Raising a lower bound one three-body moment at a time: the out-of-plane π electrons of the molecule N=C=C=N with its C3–N4 bond stretched to 1.65 Å

The molecule C₂H₂N₂ (SMILES N=C=C=N, with its heavy atoms numbered from the left), with its C3–N4 bond stretched from 1.23 to 1.65 Å. Bond lengths in Å: N1–C2 1.23. We keep 4 electrons in 4 atom-centred combinations of RHF/6-31G orbitals, and freeze the other 24. They are 1 = p(N1), 2 = p(C2), 3 = p(C3), 4 = p(N4).

Let a_p and b_p remove an up and a down electron from orbital p, and E_pq = a_p†a_q + b_p†b_q. Then H = Σ h_pq E_pq + ½ Σ (pq|rs) (E_pq E_rs − δ_qr E_ps) is defined by these rounded integrals, with h_pq = h_qp and (pq|rs) = (qp|rs) = (rs|pq). Any others are set to zero. That can drop small repulsion integrals. With that and the rounding, this H is only a model of the active space. Energies are in millihartree.
h11 = −1209, h22 = −1233, h33 = −1135, h44 = −1147, h12 = −168, h13 = 26, h14 = −8, h23 = −152, h24 = 15, h34 = −68
(11|11) = 735, (11|22) = 364, (11|33) = 198, (11|44) = 126, (22|22) = 654, (22|33) = 338, (22|44) = 175, (33|33) = 621, (33|44) = 297, (44|44) = 681
(12|12) = 6, (23|23) = 4, (34|34) = 4
(11|12) = −16, (11|13) = 6, (11|14) = 6, (11|23) = −8, (11|34) = −3, (22|12) = −10, (22|23) = −7, (22|24) = 4, (22|34) = −8, (33|12) = −8, (33|13) = 7, (33|23) = −6, (33|34) = −15, (44|12) = −2, (44|14) = 5, (44|23) = −5, (44|24) = 3, (44|34) = −16

E₀ is the lowest energy of this finite-basis H for N↑ = 2 up and N↓ = 2 down electrons. Write u_p = a_p†a_p and d_p = b_p†b_p for the occupations. ⟨H⟩ is linear in the moments, the expectation values of normal-ordered products, which make up the reduced density matrices (RDMs). As H is real, we can take the state to be real, so that a product and its adjoint have the same moment. We also average every state over exchanging up and down, so that ⟨d1⟩ = ⟨u1⟩ and so on. Minimizing ⟨H⟩ over all values of the moments that meet a chosen set of necessary conditions is a semidefinite program, and gives a lower bound (the variational 2-RDM method, or bootstrap).

The N-representability conditions that we impose are:
- Sum rules: ⟨(N↑ − 2)X⟩ = ⟨(N↓ − 2)X⟩ = 0, where X is 1, a_p†a_q or b_p†b_q.
- Products of occupations have the moments of some probability distribution over determinants. Any other moment has the box bounds ±0.5.
- The square O†O has ⟨O†O⟩ ≥ 0 for every real combination O of the operators in a chosen basis, so that their moment matrix ⟨A†B⟩ is positive semidefinite. It has a block for each way of changing N↑ and N↓, up to exchanging them: a†a (with b†b and 1), a†b, aa, ba, a†a†, a†b†, a and a†. Complete blocks give the P (pair), Q (hole pair) and G (particle–hole) conditions.

This H is small enough to diagonalize, so we do that first. To make a trial state, we take the main kets of the exact lowest state, and optimize and round their amplitudes. This trial state, which we don't normalize, gives an upper bound. In its kets, pq creates the singlet pair a_p†b_q† + a_q†b_p†, and pp creates a_p†b_p†.
ψ = 20|12 34⟩ + 19|11 34⟩ + 16|12 44⟩ + 13|22 34⟩ − 12|14 22⟩ + 10|11 44⟩ + 10|22 44⟩ − 9|14 33⟩ + 8|11 24⟩ − 8|14 23⟩ + 7|12 33⟩ + 6|11 33⟩ + 6|13 44⟩ + 4|22 33⟩ − 4|24 33⟩ + 3|23 44⟩ + 2|11 23⟩ − 2|13 22⟩
Its energy is U ≈ −3640.337, and its correlation energy, counted from the determinant of its most occupied natural orbitals, is 94. The orbitals hold 1.10, 0.93, 0.85 and 1.12 electrons. By the gap we mean U minus the lower bound, and by a gain or loss a rise or fall of the lower bound.

Let T be a product that moves one or two electrons, and let Π project on a pattern of occupations of some spin orbitals that T leaves alone, its spectators. The Cauchy–Schwarz inequality gives |⟨ΠT⟩| ≤ √(⟨ΠT†T⟩⟨ΠTT†⟩), which is the condition from a 2×2 moment matrix. For T = a1†a2, say, T†T = u2(1 − u1) and TT† = u1(1 − u2). So the right side has the probabilities of the determinants that ΠT acts on and leads to, and our distribution gives both. With one spectator for a T that moves two electrons, or two for a T that moves one, the left sides for all the patterns share a single new three-body moment z: the average of T times the spectators' occupations. Each confines z to an interval, and if the intervals don't meet, the minimizer is ruled out.

We start with these operators in the basis:
Complete blocks: aa, ba, a†a†, a†b†
The bound is then −3666.47.

At each step we add one three-body moment with its inequalities. A candidate's conflict is the highest lower end of its intervals minus the lowest upper end, which is never positive in a true state. We work it out for every new moment whose patterns can all occur. Where it is positive, we shortlist the moments with the largest conflicts, the best by a cheap score that uses ψ, and a few at random. We try each candidate by solving again, and keep the best. Those that we show or work through are picked afterwards: the winner, and a random sample of the others. Choices are made before rounding, and ties or very near ties are broken arbitrarily. Gains, losses and computed bounds follow from the rounded gaps, so a very small gain or loss shows as zero. Moments, matrix entries, weights and other diagnostics are each rounded from unrounded values, so they can disagree in the last digits, or show as zero when small. Numbers are computed in floating point unless they are called proved. Proved bounds are rounded outwards, and the windows between them come from the printed numbers, as do percentages. By the minimizer we mean the optimal moments, taken near their analytic centre if they aren't unique.

Step 1. The gap is 26.13. We try 21 candidates, and show 8.
The off-diagonal moments that lower the minimizer's energy most, relative to ψ, are ⟨a2†a3⟩ = 0.241 (0.217 in ψ; coefficient −608 in ⟨H⟩, counting every term with this moment).
The minimizer's likeliest determinants, leaving out mirror images, have these probabilities (and in ψ): u1u3d2d4 0.21 (0.15), u2u4d2d4 0.10 (0.019), u1u4d2d3 0.071 (0.078), u1u3d1d4 0.057 (0.070), u1u3d1d3 0.042 (0.0070), u1u2d3d4 0.029 (0.012), u1u4d2d4 0.027 (0.050).
(a) Take T = a1†a2 and z = ⟨u3d1T⟩. The minimizer has ⟨T⟩ = 0.385 (0.405 in ψ; coefficient −672 in ⟨H⟩), ⟨d1T⟩ = 0.213 (0.236 in ψ; coefficient −64 in ⟨H⟩) and ⟨u3T⟩ = 0.149 (0.166 in ψ; coefficient −32 in ⟨H⟩).
For u3 = 1 and d1 = 1, |z| ≤ √(0.0707 × 0.099) = 0.084.
For u3 = 1 and d1 = 0, |⟨u3T⟩ − z| ≤ √(0 × 0.22) = 0.000, so 0.149 ≤ z ≤ 0.149.
For u3 = 0 and d1 = 1, |⟨d1T⟩ − z| ≤ √(0.257 × 0.0604) = 0.125, so 0.088 ≤ z ≤ 0.338.
For u3 = 0 and d1 = 0, |⟨T⟩ − ⟨d1T⟩ − ⟨u3T⟩ + z| ≤ √(0.105 × 0.0977) = 0.101, so −0.124 ≤ z ≤ 0.078.
The conflict is 0.071, and adding z gains 6.64.
(b) Take T = a2†a4 and z = ⟨d3d4T⟩. The minimizer has ⟨T⟩ = 0.025 (0.0280 in ψ; coefficient 60 in ⟨H⟩), ⟨d3T⟩ = 0.053 (0.01 in ψ; coefficient 0 in ⟨H⟩) and ⟨d4T⟩ = 0.025 (0.031 in ψ; coefficient 12 in ⟨H⟩).
For d3 = 1 and d4 = 1, |z| ≤ √(0 × 0.029) = 0.000.
For d3 = 1 and d4 = 0, |⟨d3T⟩ − z| ≤ √(0.14 × 0) = 0.000, so 0.053 ≤ z ≤ 0.053.
For d3 = 0 and d4 = 1, |⟨d4T⟩ − z| ≤ √(0.0270 × 0.089) = 0.049, so −0.024 ≤ z ≤ 0.074.
For d3 = 0 and d4 = 0, |⟨T⟩ − ⟨d3T⟩ − ⟨d4T⟩ + z| ≤ √(0.032 × 0) = 0.000, so 0.053 ≤ z ≤ 0.053.
The conflict is 0.053, and adding z gains 4.64.
Other candidates:
T | spectators | conflict | gain
a1†a2 | u3, d2 | 0.068 | 4.87
a1†a2 | d1, d4 | 0.022 | 0.71
a2†a4 | u3, d4 | 0.044 | 4.70
a3†a4 | u2, d4 | 0.044 | 6.50
a1†b2†b3a2 | d1 | 0.074 | 3.72
a1†b4†b3a2 | u4 | 0.076 | 2.21
We keep T = a1†a2 with spectators u3 and d1.

Step 2. The gap is 19.49. We try 19 candidates, and show 6.
(a) Take T = a2†a3 and z = ⟨u4d4T⟩. The minimizer has ⟨T⟩ = 0.248 (0.217 in ψ; coefficient −608 in ⟨H⟩), ⟨u4T⟩ = 0.126 (0.102 in ψ; coefficient −20 in ⟨H⟩) and ⟨d4T⟩ = 0.153 (0.134 in ψ; coefficient −20 in ⟨H⟩).
For u4 = 1 and d4 = 1, |z| ≤ √(0 × 0.11) = 0.000.
For u4 = 1 and d4 = 0, |⟨u4T⟩ − z| ≤ √(0.0487 × 0.212) = 0.102, so 0.024 ≤ z ≤ 0.228.
For u4 = 0 and d4 = 1, |⟨d4T⟩ − z| ≤ √(0.252 × 0.0521) = 0.115, so 0.038 ≤ z ≤ 0.268.
For u4 = 0 and d4 = 0, |⟨T⟩ − ⟨u4T⟩ − ⟨d4T⟩ + z| ≤ √(0.036 × 0) = 0.000, so 0.031 ≤ z ≤ 0.031.
The conflict is 0.038, and adding z gains 3.48.
(b) Take T = a2†b3†b2a3 and z = ⟨u1T⟩. The minimizer has ⟨T⟩ = 0.1678 (0.09 in ψ; coefficient 8 in ⟨H⟩).
For u1 = 1, |z| ≤ √(0.1749 × 0.03741) = 0.0809.
For u1 = 0, |⟨T⟩ − z| ≤ √(0.03741 × 0.1749) = 0.0809, so 0.0869 ≤ z ≤ 0.2487.
The conflict is 0.0060, and adding z gains 0.15.
Other candidates:
T | spectators | conflict | gain
a3†a4 | u1, d4 | 0.046 | 0.25
a3†a4 | u2, d4 | 0.046 | 0.25
a2†b3†b4a3 | u1 | 0.11 | 7.52
a2†b3†b4a3 | u4 | 0.11 | 7.52
We keep T = a2†b3†b4a3 with spectator u1.

Step 3. The gap is 11.97. We try 19 candidates, and show 7.
Off the diagonal, the energy is lowered most by ⟨a2†a3⟩ = 0.228 (0.217 in ψ; coefficient −608 in ⟨H⟩), ⟨a2†a4⟩ = 0.014 (0.028 in ψ; coefficient 60 in ⟨H⟩), ⟨d4a1†a4⟩ = −0.121 (−0.092 in ψ; coefficient 20 in ⟨H⟩) and ⟨u2a3†a4⟩ = 0.160 (0.143 in ψ; coefficient −32 in ⟨H⟩).
(a) Take T = a2†a3 and z = ⟨u1d3T⟩. The minimizer has ⟨T⟩ = 0.228 (0.217 in ψ; coefficient −608 in ⟨H⟩), ⟨u1T⟩ = 0.110 (0.114 in ψ; coefficient −32 in ⟨H⟩) and ⟨d3T⟩ = 0.075 (0.0783 in ψ; coefficient −24 in ⟨H⟩).
For u1 = 1 and d3 = 1, |z| ≤ √(0.031 × 0.0248) = 0.028.
For u1 = 1 and d3 = 0, |⟨u1T⟩ − z| ≤ √(0.232 × 0.0216) = 0.071, so 0.039 ≤ z ≤ 0.181.
For u1 = 0 and d3 = 1, |⟨d3T⟩ − z| ≤ √(0.0216 × 0.185) = 0.063, so 0.012 ≤ z ≤ 0.138.
For u1 = 0 and d3 = 0, |⟨T⟩ − ⟨u1T⟩ − ⟨d3T⟩ + z| ≤ √(0.0239 × 0.118) = 0.053, so −0.096 ≤ z ≤ 0.010.
The conflict is 0.029, and adding z gains 2.81.
(b) Take T = a3†b3†b4a4 and z = ⟨u2T⟩. The minimizer has ⟨T⟩ = 0.059 (0.063 in ψ; coefficient 8 in ⟨H⟩).
For u2 = 1, |z| ≤ √(0.11 × 0) = 0.000.
For u2 = 0, |⟨T⟩ − z| ≤ √(0.063 × 0.0146) = 0.030, so 0.029 ≤ z ≤ 0.089.
The conflict is 0.029, and adding z gains 0.66.
Other candidates:
T | spectators | conflict | gain
a1†a4 | u2, d4 | 0.020 | 0.49
a2†a4 | u1, d4 | 0.022 | 0.61
a3†a4 | u1, d4 | 0.019 | 0.56
a3†a4 | d1, d4 | 0.021 | 0.46
a1†b4†b3a2 | u3 | 0.035 | 0.04
We keep T = a2†a3 with spectators u1 and d3.

Step 4. The gap is 9.16. We try 16 candidates, and show 11.
The minimizer's likeliest determinants, leaving out mirror images, have these probabilities (and in ψ): u1u3d2d4 0.16 (0.15), u1u4d2d3 0.094 (0.078), u1u3d1d4 0.067 (0.070), u2u4d2d4 0.050 (0.019), u1u4d2d4 0.048 (0.050), u1u3d1d3 0.020 (0.0070), u1u2d1d4 0.020 (0.012).
(a) Take T = a3†a4 and z = ⟨u1d4T⟩. The minimizer has ⟨T⟩ = 0.336 (0.330 in ψ; coefficient −272 in ⟨H⟩), ⟨u1T⟩ = 0.161 (0.187 in ψ; coefficient −12 in ⟨H⟩) and ⟨d4T⟩ = 0.228 (0.225 in ψ; coefficient −64 in ⟨H⟩).
For u1 = 1 and d4 = 1, |z| ≤ √(0.0551 × 0.238) = 0.115.
For u1 = 1 and d4 = 0, |⟨u1T⟩ − z| ≤ √(0.180 × 0.0222) = 0.063, so 0.098 ≤ z ≤ 0.224.
For u1 = 0 and d4 = 1, |⟨d4T⟩ − z| ≤ √(0.0984 × 0.114) = 0.106, so 0.122 ≤ z ≤ 0.334.
For u1 = 0 and d4 = 0, |⟨T⟩ − ⟨u1T⟩ − ⟨d4T⟩ + z| ≤ √(0.191 × 0.0096) = 0.043, so 0.010 ≤ z ≤ 0.096.
The conflict is 0.026, and adding z gains 1.47.
(b) Take T = a1†b3†b2a4 and z = ⟨u2T⟩. The minimizer has ⟨T⟩ = −0.083 (−0.03 in ψ; coefficient 0 in ⟨H⟩).
For u2 = 1, |z| ≤ √(0.066 × 0.0173) = 0.034.
For u2 = 0, |⟨T⟩ − z| ≤ √(0.0149 × 0.033) = 0.022, so −0.105 ≤ z ≤ −0.061.
The conflict is 0.027, and adding z gains 0.67.
Other candidates:
T | spectators | conflict | gain
a1†a3 | d1, d2 | 0.020 | 1.27
a2†a4 | u1, d4 | 0.019 | 0.74
a2†a4 | u3, d4 | 0.019 | 0.74
a2†a4 | d1, d2 | 0.017 | 0.31
a3†a4 | u1, d3 | 0.014 | 0.20
a3†a4 | u2, d3 | 0.014 | 0.20
a1†b3†b4a2 | u3 | 0.0086 | 0.12
a2†b3†b2a3 | u1 | 0.027 | 1.07
a2†b3†b2a3 | u4 | 0.027 | 1.07
We keep T = a3†a4 with spectators u1 and d4.

Step 5. The gap is 7.69. We try 17 candidates, and show 8.
Off the diagonal, the energy is lowered most by ⟨a2†a3⟩ = 0.221 (0.217 in ψ; coefficient −608 in ⟨H⟩), ⟨a3†a4⟩ = 0.3324 (0.3303 in ψ; coefficient −272 in ⟨H⟩), ⟨d1a2†a3⟩ = 0.129 (0.118 in ψ; coefficient −32 in ⟨H⟩) and ⟨d1a1†a4⟩ = −0.083 (−0.072 in ψ; coefficient 24 in ⟨H⟩).
(a) Take T = a2†a4 and z = ⟨u3d4T⟩. The minimizer has ⟨T⟩ = 0.0279 (0.02805 in ψ; coefficient 60 in ⟨H⟩), ⟨u3T⟩ = −0.0545 (−0.049 in ψ; coefficient 0 in ⟨H⟩) and ⟨d4T⟩ = 0.0337 (0.0314 in ψ; coefficient 12 in ⟨H⟩).
For u3 = 1 and d4 = 1, |z| ≤ √(0.00546 × 0.1150) = 0.0251.
For u3 = 1 and d4 = 0, |⟨u3T⟩ − z| ≤ √(0.0360 × 0.01107) = 0.0200, so −0.0745 ≤ z ≤ −0.0345.
For u3 = 0 and d4 = 1, |⟨d4T⟩ − z| ≤ √(0.0618 × 0.05372) = 0.0576, so −0.0239 ≤ z ≤ 0.0913.
For u3 = 0 and d4 = 0, |⟨T⟩ − ⟨u3T⟩ − ⟨d4T⟩ + z| ≤ √(0.1759 × 0.00205) = 0.0190, so −0.0677 ≤ z ≤ −0.0297.
The conflict is 0.0106, and adding z gains 0.07.
(b) Take T = a2†a4 and z = ⟨d3d4T⟩. The minimizer has ⟨T⟩ = 0.0279 (0.02805 in ψ; coefficient 60 in ⟨H⟩), ⟨d3T⟩ = 0.0223 (0.009 in ψ; coefficient 0 in ⟨H⟩) and ⟨d4T⟩ = 0.0337 (0.0314 in ψ; coefficient 12 in ⟨H⟩).
For d3 = 1 and d4 = 1, |z| ≤ √(0.00546 × 0.0231) = 0.0112.
For d3 = 1 and d4 = 0, |⟨d3T⟩ − z| ≤ √(0.1776 × 0.01312) = 0.0483, so −0.0260 ≤ z ≤ 0.0706.
For d3 = 0 and d4 = 1, |⟨d4T⟩ − z| ≤ √(0.06185 × 0.1456) = 0.0949, so −0.0612 ≤ z ≤ 0.1286.
For d3 = 0 and d4 = 0, |⟨T⟩ − ⟨d3T⟩ − ⟨d4T⟩ + z| ≤ √(0.034 × 0) = 0.0000, so 0.0281 ≤ z ≤ 0.0281.
The conflict is 0.0169, and adding z gains 0.25.
Other candidates:
T | spectators | conflict | gain
a1†a3 | d1, d2 | 0.017 | 0.96
a2†a3 | u1, d2 | 0.0042 | 0.26
a2†a4 | d1, d2 | 0.017 | 0.25
a1†b3†b2a4 | u2 | 0.024 | 0.45
a1†b3†b2a4 | u3 | 0.024 | 0.45
a1†b3†b2a4 | d4 | 0.020 | 0.28
We keep T = a1†a3 with spectators d1 and d2.

Step 6. The gap is 6.73. We try 16 candidates, and show 10.
(a) Take T = a2†a4 and z = ⟨u3d4T⟩. The minimizer has ⟨T⟩ = 0.0268 (0.0280 in ψ; coefficient 60 in ⟨H⟩), ⟨u3T⟩ = −0.0552 (−0.049 in ψ; coefficient 0 in ⟨H⟩) and ⟨d4T⟩ = 0.0295 (0.0314 in ψ; coefficient 12 in ⟨H⟩).
For u3 = 1 and d4 = 1, |z| ≤ √(0.00688 × 0.1118) = 0.0277.
For u3 = 1 and d4 = 0, |⟨u3T⟩ − z| ≤ √(0.0359 × 0.01178) = 0.0206, so −0.0758 ≤ z ≤ −0.0346.
For u3 = 0 and d4 = 1, |⟨d4T⟩ − z| ≤ √(0.0642 × 0.05405) = 0.0589, so −0.0294 ≤ z ≤ 0.0884.
For u3 = 0 and d4 = 0, |⟨T⟩ − ⟨u3T⟩ − ⟨d4T⟩ + z| ≤ √(0.1698 × 0.00209) = 0.0188, so −0.0713 ≤ z ≤ −0.0337.
The conflict is 0.0069, and adding z gains 0.00.
(b) Take T = a2†b3†b2a3 and z = ⟨u1T⟩. The minimizer has ⟨T⟩ = 0.1232 (0.090 in ψ; coefficient 8 in ⟨H⟩).
For u1 = 1, |z| ≤ √(0.1514 × 0.01845) = 0.0529.
For u1 = 0, |⟨T⟩ − z| ≤ √(0.01845 × 0.1514) = 0.0529, so 0.0703 ≤ z ≤ 0.1761.
The conflict is 0.0174, and adding z gains 0.42.
Other candidates:
T | spectators | conflict | gain
a2†a3 | u1, d2 | 0.0052 | 0.33
a2†a4 | u1, d4 | 0.0069 | 0.00
a2†a4 | d1, d2 | 0.0068 | 0.11
a1†b1†b4a3 | u4 | 0.013 | 0.14
a1†b2†b3a4 | d4 | 0.024 | 0.15
a1†b3†b2a4 | d1 | 0.019 | 0.21
a1†b3†b2a4 | d4 | 0.019 | 0.21
a2†b3†b2a3 | u4 | 0.017 | 0.42
We keep T = a2†b3†b2a3 with spectator u1.

Step 7. The gap is 6.31. We try 15 candidates, and show 9.
Off the diagonal, the energy is lowered most by ⟨a2†a3⟩ = 0.221 (0.217 in ψ; coefficient −608 in ⟨H⟩), ⟨a3†a4⟩ = 0.3320 (0.3303 in ψ; coefficient −272 in ⟨H⟩), ⟨d4a1†a4⟩ = −0.113 (−0.092 in ψ; coefficient 20 in ⟨H⟩) and ⟨d1a1†a4⟩ = −0.086 (−0.072 in ψ; coefficient 24 in ⟨H⟩).
The minimizer's likeliest determinants, leaving out mirror images, have these probabilities (and in ψ): u1u3d2d4 0.15 (0.15), u1u4d2d3 0.089 (0.078), u1u3d1d4 0.072 (0.070), u1u4d2d4 0.051 (0.050), u2u4d2d4 0.047 (0.019), u1u2d2d4 0.023 (0.028), u1u3d1d3 0.019 (0.0070).
(a) Take T = a2†a4 and z = ⟨u3d4T⟩. The minimizer has ⟨T⟩ = 0.0244 (0.028 in ψ; coefficient 60 in ⟨H⟩), ⟨u3T⟩ = −0.0552 (−0.049 in ψ; coefficient 0 in ⟨H⟩) and ⟨d4T⟩ = 0.0256 (0.031 in ψ; coefficient 12 in ⟨H⟩).
For u3 = 1 and d4 = 1, |z| ≤ √(0.00738 × 0.1103) = 0.0285.
For u3 = 1 and d4 = 0, |⟨u3T⟩ − z| ≤ √(0.0341 × 0.01203) = 0.0203, so −0.0755 ≤ z ≤ −0.0349.
For u3 = 0 and d4 = 1, |⟨d4T⟩ − z| ≤ √(0.0619 × 0.05209) = 0.0568, so −0.0312 ≤ z ≤ 0.0824.
For u3 = 0 and d4 = 0, |⟨T⟩ − ⟨u3T⟩ − ⟨d4T⟩ + z| ≤ √(0.1723 × 0.00236) = 0.0202, so −0.0742 ≤ z ≤ −0.0338.
The conflict is 0.0064, and adding z gains 0.00.
(b) Take T = a1†b2†b3a2 and z = ⟨d4T⟩. The minimizer has ⟨T⟩ = 0.0909 (0.078 in ψ; coefficient 0 in ⟨H⟩).
For d4 = 1, |z| ≤ √(0.00590 × 0.2045) = 0.0347.
For d4 = 0, |⟨T⟩ − z| ≤ √(0.1540 × 0.01349) = 0.0456, so 0.0453 ≤ z ≤ 0.1365.
The conflict is 0.0106, and adding z gains 0.75.
Other candidates:
T | spectators | conflict | gain
a1†a2 | d1, d4 | 0.0046 | 0.10
a2†a3 | u1, d2 | 0.0052 | 0.31
a2†a3 | u4, d2 | 0.0052 | 0.31
a2†a4 | d3, d4 | 0.014 | 0.32
a3†a4 | d2, d4 | 0.0035 | 0.01
a1†b3†b2a4 | u3 | 0.020 | 0.25
a1†b3†b2a4 | d1 | 0.014 | 0.14
We keep T = a1†b2†b3a2 with spectator d4.

Step 8. The gap is 5.56. We try 15 candidates, and show 7.
(a) Take T = a2†a3 and z = ⟨u1d2T⟩. The minimizer has ⟨T⟩ = 0.2174 (0.2166 in ψ; coefficient −608 in ⟨H⟩), ⟨u1T⟩ = 0.1125 (0.1141 in ψ; coefficient −32 in ⟨H⟩) and ⟨d2T⟩ = 0.0956 (0.103 in ψ; coefficient −28 in ⟨H⟩).
For u1 = 1 and d2 = 1, |z| ≤ √(0.1540 × 0.02582) = 0.0631.
For u1 = 1 and d2 = 0, |⟨u1T⟩ − z| ≤ √(0.1021 × 0.02781) = 0.0533, so 0.0592 ≤ z ≤ 0.1658.
For u1 = 0 and d2 = 1, |⟨d2T⟩ − z| ≤ √(0.02249 × 0.0876) = 0.0444, so 0.0512 ≤ z ≤ 0.1400.
For u1 = 0 and d2 = 0, |⟨T⟩ − ⟨u1T⟩ − ⟨d2T⟩ + z| ≤ √(0.01675 × 0.2010) = 0.0580, so −0.0673 ≤ z ≤ 0.0487.
The conflict is 0.0105, and adding z gains 0.69.
(b) Take T = a2†a4 and z = ⟨d1d2T⟩. The minimizer has ⟨T⟩ = 0.0246 (0.0280 in ψ; coefficient 60 in ⟨H⟩), ⟨d1T⟩ = −0.0289 (−0.016 in ψ; coefficient 0 in ⟨H⟩) and ⟨d2T⟩ = 0.0268 (0.031 in ψ; coefficient 16 in ⟨H⟩).
For d1 = 1 and d2 = 1, |z| ≤ √(0.025 × 0) = 0.0000.
For d1 = 1 and d2 = 0, |⟨d1T⟩ − z| ≤ √(0.09614 × 0.1039) = 0.0999, so −0.1288 ≤ z ≤ 0.0710.
For d1 = 0 and d2 = 1, |⟨d2T⟩ − z| ≤ √(0.1481 × 0.05085) = 0.0868, so −0.0600 ≤ z ≤ 0.1136.
For d1 = 0 and d2 = 0, |⟨T⟩ − ⟨d1T⟩ − ⟨d2T⟩ + z| ≤ √(0.00843 × 0.0225) = 0.0138, so −0.0405 ≤ z ≤ −0.0129.
The conflict is 0.0129, and adding z gains 0.21.
Other candidates:
T | spectators | conflict | gain
a1†a2 | d1, d2 | 0.0033 | 0.10
a1†a3 | u4, d1 | 0.0057 | 0.02
a2†a4 | d3, d4 | 0.013 | 0.21
a1†b3†b2a4 | u2 | 0.013 | 0.09
a1†b3†b2a4 | u3 | 0.013 | 0.09
We keep T = a2†a3 with spectators u1 and d2.

Step 9. The gap is 4.87. We try 16 candidates, and show 7.
Off the diagonal, the energy is lowered most by ⟨a3†a4⟩ = 0.3329 (0.3303 in ψ; coefficient −272 in ⟨H⟩), ⟨a2†a4⟩ = 0.019 (0.028 in ψ; coefficient 60 in ⟨H⟩), ⟨a2†a3⟩ = 0.2172 (0.2166 in ψ; coefficient −608 in ⟨H⟩) and ⟨u2a3†a4⟩ = 0.155 (0.143 in ψ; coefficient −32 in ⟨H⟩).
(a) Take T = a1†a2 and z = ⟨d1d4T⟩. The minimizer has ⟨T⟩ = 0.40483 (0.40514 in ψ; coefficient −672 in ⟨H⟩), ⟨d1T⟩ = 0.23364 (0.2365 in ψ; coefficient −64 in ⟨H⟩) and ⟨d4T⟩ = 0.21911 (0.2178 in ψ; coefficient −8 in ⟨H⟩).
For d1 = 1 and d4 = 1, |z| ≤ √(0.1366 × 0.07884) = 0.10378.
For d1 = 1 and d4 = 0, |⟨d1T⟩ − z| ≤ √(0.1788 × 0.1023) = 0.13525, so 0.09839 ≤ z ≤ 0.36889.
For d1 = 0 and d4 = 1, |⟨d4T⟩ − z| ≤ √(0.07157 × 0.2199) = 0.12545, so 0.09366 ≤ z ≤ 0.34456.
For d1 = 0 and d4 = 0, |⟨T⟩ − ⟨d1T⟩ − ⟨d4T⟩ + z| ≤ √(0.02641 × 0.09208) = 0.04931, so −0.00139 ≤ z ≤ 0.09723.
The conflict is 0.00116, and adding z gains 0.01.
(b) Take T = a2†a4 and z = ⟨d1d2T⟩. The minimizer has ⟨T⟩ = 0.0190 (0.028 in ψ; coefficient 60 in ⟨H⟩), ⟨d1T⟩ = −0.0335 (−0.016 in ψ; coefficient 0 in ⟨H⟩) and ⟨d2T⟩ = 0.0260 (0.031 in ψ; coefficient 16 in ⟨H⟩).
For d1 = 1 and d2 = 1, |z| ≤ √(0.0265 × 0.00052) = 0.0037.
For d1 = 1 and d2 = 0, |⟨d1T⟩ − z| ≤ √(0.09920 × 0.1059) = 0.1025, so −0.1360 ≤ z ≤ 0.0690.
For d1 = 0 and d2 = 1, |⟨d2T⟩ − z| ≤ √(0.1422 × 0.05023) = 0.0845, so −0.0585 ≤ z ≤ 0.1105.
For d1 = 0 and d2 = 0, |⟨T⟩ − ⟨d1T⟩ − ⟨d2T⟩ + z| ≤ √(0.01062 × 0.0205) = 0.0148, so −0.0413 ≤ z ≤ −0.0117.
The conflict is 0.0080, and adding z gains 0.11.
Other candidates:
T | spectators | conflict | gain
a2†a4 | d3, d4 | 0.0080 | 0.11
a3†a4 | d1, d4 | 0.0047 | 0.03
a3†a4 | d2, d4 | 0.0055 | 0.03
a1†b2†b3a4 | d1 | 0.0090 | 0.01
a1†b2†b3a4 | d4 | 0.0090 | 0.01
We keep T = a2†a4 with spectators d1 and d2.

Step 10. The gap is 4.76. We try 14 candidates, and show 9.
The minimizer's likeliest determinants, leaving out mirror images, have these probabilities (and in ψ): u1u3d2d4 0.15 (0.15), u1u4d2d3 0.091 (0.078), u1u3d1d4 0.073 (0.070), u2u4d2d4 0.051 (0.019), u1u4d2d4 0.048 (0.050), u1u2d2d4 0.021 (0.028), u1u3d1d3 0.018 (0.0070).
Take T = a1†b2†b3a4 and z = ⟨d1T⟩. The minimizer has ⟨T⟩ = −0.029 (−0.011 in ψ; coefficient 0 in ⟨H⟩).
For d1 = 1, |z| ≤ √(0.16 × 0.00046) = 0.009.
For d1 = 0, |⟨T⟩ − z| ≤ √(0 × 0.17) = 0.000, so −0.029 ≤ z ≤ −0.029.
The conflict is 0.020, and adding z gains 0.06.
Other candidates:
T | spectators | conflict | gain
a1†a2 | d1, d4 | 0.00046 | 0.00
a1†a3 | u4, d1 | 0.0020 | 0.00
a2†a4 | u1, d4 | 0.0018 | 0.00
a3†a4 | d3, d4 | 0.0013 | 0.02
a1†b1†b4a3 | u2 | 0.010 | 0.03
a1†b1†b4a3 | u4 | 0.010 | 0.03
a1†b2†b3a4 | d4 | 0.020 | 0.06
a1†b3†b2a4 | u2 | 0.0081 | 0.05
We keep T = a1†b2†b3a4 with spectator d1.

With 10 three-body moments, the bound is −3645.04 and the gap is 4.70. We stop here, because our limited search finds no candidate that gains much, though a wider one might. This is what each of the earlier moments is now worth:
T | spectators | gain when added | loss if removed now
a1†a2 | u3, d1 | 6.64 | 3.08
a2†b3†b4a3 | u1 | 7.52 | 0.89
a2†a3 | u1, d3 | 2.81 | 0.66
a3†a4 | u1, d4 | 1.47 | 1.21
a1†a3 | d1, d2 | 0.96 | 0.25
a2†b3†b2a3 | u1 | 0.42 | 1.04
a1†b2†b3a2 | d4 | 0.75 | 0.79
a2†a3 | u1, d2 | 0.69 | 0.57
a2†a4 | d1, d2 | 0.11 | 0.16
Adding all the 230 other such moments whose patterns can all occur would leave a gap of 4.65.
For comparison, complete P, Q and G conditions with our distribution over determinants but none of these inequalities would leave a gap of 2.298. Adding the T1 and T2 conditions as well, ⟨O†O + OO†⟩ ≥ 0 for every cubic O, would leave 0.312.

The sum-of-squares certificate for the conditions that we chose, rounded to rational numbers and verified in exact arithmetic, proves E₀ ≥ −3645.04.

With the trial state, we have proved −3645.04 ≤ E₀ ≤ −3640.33, a window of 4.71, or 5.0% of ψ's correlation energy. Our earlier diagonalization gave E₀ ≈ −3640.65, so the lower bound is off by 4.39 and the upper by 0.32.